Ground state of 10 particles with the logarithmic repulsion −ln r on a spherical cap

10 identical classical particles lie on the part z ≥ 1/2 of the sphere ρ² + z² = 1 (ρ is the distance from the z axis). Each of the 45 pairs adds v = −ln r, with r the straight-line distance. Enclose the lowest energy E₀ over all configurations.

Bounds are rounded outwards (lower ones down, upper ones up). Gaps come from the printed bounds.

The tangent in r² at r = 1.29 gives v ≥ 0.24535 − 0.30047r² (rounded outwards). All points lie in a ball of squared radius 0.75, so Σ_pairs r² ≤ 75, and E₀ ≥ −11.50. A regular 10-gon at ρ = 0.86 has the distances 0.532, 1.011, 1.392, 1.636, 1.72. Unrounded, they give v = 0.6320, −0.01093, −0.3304, −0.4921, −0.5423, so E₀ ≤ −4.725.

The best of 600 numerical descents (point group D10h), with its particles grouped by place on the meridian, and with distances and energies from the unrounded positions:
particles | ρ | z | azimuths φ (°) | nearest r | Σv within
10 | 0.866 | 0.5 | 0 36 72 108 144 180 216 252 288 324 | 0.535 | −5.040079
The total, verified and rounded up, gives E₀ ≤ −5.04007.

Let K(x, x′) = Σ_m K_m(s, s′) cos m(φ − φ′), s being the place on the meridian. If each K_m is a positive semidefinite form in a few functions of s, then Σ_ij K, with i = j included, is a sum of squares. Subtracting it and sharing the one-body terms among the pairs gives E₀ ≥ 45 min [v − 2K(x, x′) + W(x) + W(x′)] with W = −K(x, x)/9. With functions adapted to the trial configuration above, a semidefinite program picks K at sampled positions, and the minimum is then bounded rigorously on small cells that cover all positions. Its dual, the relaxed optimum, is a pair distribution that no configuration need have. The table gives its (uncertified) particle count and mean z. Gaps are relative to 10a|v′(a)| = 10.0, with a = 0.535 the median nearest distance.
functions for m = 0, 1, … | relaxed optimum | lower bound | gap | seconds
3 1 1 | 10 at 0.5 | −7.81 | 28% | 6.9
3 2 1 1 1 | 10 at 0.5 | −5.621 | 5.8% | 6.5
5 3 2 2 2 1 1 | 10 at 0.5 | −5.1265 | 0.86% | 8.0
6 5 4 3 3 2 2 2 1 1 1 | 10 at 0.5 | −5.04083 | 0.0076% | 9.0

A harmonic costs nothing on a thin ring where its own sum vanishes. On the trial's largest row, the unrounded angles give Σ_ij cos m(φ − φ′) = 0, 0, 0, 0, 0, 0, 0, 0, 0, 100 for m = 1 to 10. Most of the best kernel's gap of 0.00076 is lost in passing from sampled positions to whole cells.

In all, −5.04083 ≤ E₀ ≤ −5.04007, a gap of 0.0076% against the tangent's 65%.